CO¹³⁺ at a bond length of 0.1: a moment bootstrap for the energy, and which identities to add

An electron moves around two fixed nuclei on the z axis: A, of charge 8, at z = −0.05, and B, of charge 6, at z = 0.05. Its distances are a from A and b from B. E is the ground-state energy. In atomic units, without the constant Coulomb energy between A and B,
  H = −∇²/2 + V, with V = −8/a − 6/b.
A large variational calculation gives E ≈ −79.3378 (computed), and the continuum starts at 0. The task is to prove a lower bound without a basis set.

Use the prolate spheroidal coordinates λ = 10(a + b) and μ = 10(a − b), and let p = λ² − μ², so that λ ≥ 1, −1 ≤ μ ≤ 1 and V = 40μ/p − 280λ/p. The lowest state is unique and has no nodes, so it is a function of λ and μ. With Δ = ∇²,
  |∇λ|² = 400(λ² − 1)/p, |∇μ|² = 400(1 − μ²)/p, ∇λ·∇μ = 0, Δλ = 800λ/p, Δμ = −800μ/p.

Let ψ be the lowest state, ⟨X⟩ the mean of X with weight |ψ|², and g = ∇ ln ψ. For any function f, ⟨f(H − E)⟩ = 0, which after integrating by parts reads
  ⟨f|g|²/2 + f(V − E) − Δf/4⟩ = 0.
For any vector field Y, integrating by parts gives
  ⟨Y·g + div Y/2⟩ = 0,
where div(h∇v) = ∇h·∇v + hΔv. Here Y and ∇f must stay bounded near the charges, have no jumps, and grow at most like a power, so that no boundary term is left. The bootstrap keeps a few of these identities, forgets that they come from a wave function, and allows any probability distribution of the configuration and of g that satisfies them. The bound is the lowest energy of any allowed distribution. An identity that this distribution already satisfies can't improve it alone. One that it violates may not either, if other distributions tie with it. To prove a bound, add the identities with multipliers, so that f and Y become sums. Completing the square in g gives
  ⟨f(V − E) − Δf/4 + div Y/2 − |Y|²/(2f)⟩ ≤ 0, provided that f ≥ 0.
So if the function in these brackets is nowhere negative with E₀ in place of E, then (E − E₀)⟨f⟩ ≥ 0, and E ≥ E₀. “Proved” means that this was verified rigorously for all configurations by Bernstein subdivision. Proved bounds are rounded down, and the gaps and their percentages come from the bounds and E as printed. Limits are for ε → 0⁺, and a vanishing probability can still add to a mean that is large there. The distributions are rounded, so they meet even the kept identities only to within about 3% of their terms.

Each round scans a list of 21 simple identities for single additions, taking each f with its matching Y. It also looks for groups, by adding all the identities up to some degree and, if they gain, dropping the least useful in turn. It sets aside additions that gain too little, are numerically doubtful, or would bring more than 6 new identities or 17 in all. Of the rest it keeps the one with the largest estimate of ln(old gap/new gap)/(n + 1), even if another has a better bound. Here n is the number of identities added, and the gap is to the computed E. Any other additions shown are picked afterwards, and only if their bounds are worse and don't nearly tie. The tests on the distributions also come afterwards, and play no part in the choice.

Start with (1) and (2):
  (1) f = 1: ⟨|g|²⟩/2 + 40⟨μ/p⟩ − 280⟨λ/p⟩ − E = 0.
  (2) Y = ∇λ: ⟨∇λ·g⟩ + 400⟨λ/p⟩ = 0.
With f = 1 and Y = 0.8∇λ, E ≥ −128 is proved, which leaves a gap of 49 to the computed E.
The allowed distribution with the lowest energy is about this one (computed), which no wave function has:
  probability 1 at λ = 1/ε + 1, μ = 0 (far away, in the midplane), with g = −0.8∇λ
  probability 1.6ε at λ = 1, μ = ε − 1 (at A), with g = −0.8∇λ

Round 1. Some of the candidate identities, tested on this distribution with E = −128:
  (3) Y = μ∇λ: ⟨μ∇λ·g⟩ + 400⟨λμ/p⟩ = 0.
    Here the left side is 0 − 320 ≈ −320.
  (4) Y = μ∇μ: ⟨μ∇μ·g⟩ + 200⟨1/p⟩ − 600⟨μ²/p⟩ = 0.
    Here the left side is 0 + 160 − 480 ≈ −320.
  (5) Y = ∇μ: ⟨∇μ·g⟩ − 400⟨μ/p⟩ = 0.
    Here the left side is 0 + 320 ≈ 320.
  (6) f = μ: ⟨μ|g|²⟩/2 + 200⟨μ/p⟩ − 280⟨λμ/p⟩ + 40⟨μ²/p⟩ − E⟨μ⟩ = 0.
    Here the left side is 0 − 160 + 224 + 32 + 0 ≈ 96.
Adding identities to those kept so far would give (computed):
  (3): no gain (meaning under about 1% of what is left to gain)
  (4): E ≥ −87
  (5): E ≥ −98
  (3) and (6): E ≥ −103
  (4) and (5): E ≥ −82
Keep (4) and (5). With f = 1 and Y = 0.6∇λ + (0.108 − 0.136μ)∇μ, E ≥ −81.7 is proved, which leaves a gap of 2.4.

Round 2. Some of the candidate identities:
  (7) Y = μ²∇μ: ⟨μ²∇μ·g⟩ + 400⟨μ/p⟩ − 800⟨μ³/p⟩ = 0.
  (8) f = μ²: ⟨μ²|g|²⟩/2 − 200⟨1/p⟩ + 600⟨μ²/p⟩ − 280⟨λμ²/p⟩ + 40⟨μ³/p⟩ − E⟨μ²⟩ = 0.
  (9) Y = μ²∇λ: ⟨μ²∇λ·g⟩ + 400⟨λμ²/p⟩ = 0.
  (10) f = λ²: ⟨λ²|g|²⟩/2 + 200⟨1/p⟩ − 600⟨λ²/p⟩ − 280⟨λ³/p⟩ + 40⟨λ²μ/p⟩ − E⟨λ²⟩ = 0.
  (11) Y = λ∇λ: ⟨λ∇λ·g⟩ + 600⟨λ²/p⟩ − 200⟨1/p⟩ = 0.
Adding identities to those kept so far would give (computed):
  (7): E ≥ −81.38
  (8) and (9): E ≥ −81.44
  (10) and (11): E ≥ −80.03
  (3): no gain
Keep (10) and (11). Leaving one of them out would give, for example (computed):
  (10) alone: no gain
With f = 1 + 0.0036λ² and Y = (0.5647 + 0.023λ)∇λ + (0.109 − 0.135μ)∇μ, E ≥ −80.04 is proved, which leaves a gap of 0.70.
The allowed distribution with the lowest energy is about this one (computed), which no wave function has:
  probability 0.49 at λ = 1.66, μ = −0.38 (0.064 from A), with g = −0.597∇λ − 0.16∇μ
  probability 0.4 at λ = 4.44, μ = −0.7 (0.19 from A), with g = −0.623∇λ − 0.19∇μ
  probability 0.11 at λ = 1.7, μ = 1 (on the axis, 0.035 from B), with g = −0.598∇λ + 0.026∇μ

Round 3. Some of the candidate identities, tested on this distribution with E = −80.04:
  (12) f = λ: ⟨λ|g|²⟩/2 − 200⟨λ/p⟩ − 280⟨λ²/p⟩ + 40⟨λμ/p⟩ − E⟨λ⟩ = 0.
    Here the left side is 188 − 101 − 307 − 3 + 222 ≈ −1.
  (7) as above.
    Here the left side is −1.9 − 11.1 − 32.6 ≈ −45.6.
Adding identities to those kept so far would give (computed):
  (12): E ≥ −80.02
  (7): E ≥ −79.85
Keep (7). With f = 1 + 0.003λ² and Y = (0.5643 + 0.021λ)∇λ + (0.1077 − 0.132μ − 0.007μ²)∇μ, E ≥ −79.87 is proved, which leaves a gap of 0.53.
The allowed distribution with the lowest energy is about this one (computed), which no wave function has:
  probability 0.36 at λ = 4.6, μ = −1 (on the axis, 0.18 from A), with g = −0.621∇λ − 0.219∇μ
  probability 0.36 at λ = 1.71, μ = −0.51 (0.060 from A), with g = −0.595∇λ − 0.17∇μ
  probability 0.28 at λ = 1.68, μ = 0.6 (0.054 from B), with g = −0.595∇λ − 0.026∇μ

Round 4. Some of the candidate identities, tested on this distribution with E = −79.87:
  (9) as above.
    Here the left side is −123 + 84 ≈ −39.
  (8) as above.
    Here the left side is 38.0 − 53.3 + 56.4 − 59.1 − 0.4 + 44.3 ≈ 25.9.
  (13) Y = μ³∇μ: ⟨μ³∇μ·g⟩ + 600⟨μ²/p⟩ − 1000⟨μ⁴/p⟩ = 0.
    Here the left side is 0.7 + 56.4 − 41.7 ≈ 15.4.
  (14) f = λμ: ⟨λμ|g|²⟩/2 + 40⟨λμ²/p⟩ − 280⟨λ²μ/p⟩ − E⟨λμ⟩ = 0.
    Here the left side is −129 + 8 + 108 − 135 ≈ −148.
  (15) Y = λμ∇λ: ⟨λμ∇λ·g⟩ + 600⟨λ²μ/p⟩ − 200⟨μ/p⟩ = 0.
    Here the left side is 416 − 232 + 4 ≈ 188.
  (12) as above.
    Here the left side is 185 − 101 − 306 − 3 + 219 ≈ −6.
  (16) Y = λ²∇λ: ⟨λ²∇λ·g⟩ + 800⟨λ³/p⟩ − 400⟨λ/p⟩ = 0.
    Here the left side is −2210 + 2360 − 200 ≈ −50.
Adding identities to those kept so far would give (computed):
  (9): E ≥ −79.80
  (8) and (13): E ≥ −79.73
  (14) and (15): E ≥ −79.81
  (12): E ≥ −79.79
  (16): E ≥ −79.80
Keep (8) and (13). Leaving one of them out would give, for example (computed):
  (13) alone: E ≥ −79.81
  (8) alone: E ≥ −79.79
With f = 1 + 0.0037λ² + 0.004μ² and Y = (0.56145 + 0.024λ)∇λ + (0.108 − 0.1296μ − 0.0067μ² + 0.0026μ³)∇μ, E ≥ −79.75 is proved, which leaves a gap of 0.41.
One more round was tried, but did not end in a better proved bound.

With 9 identities, the gap is 0.85% of the first one, and 0.52% of the binding energy.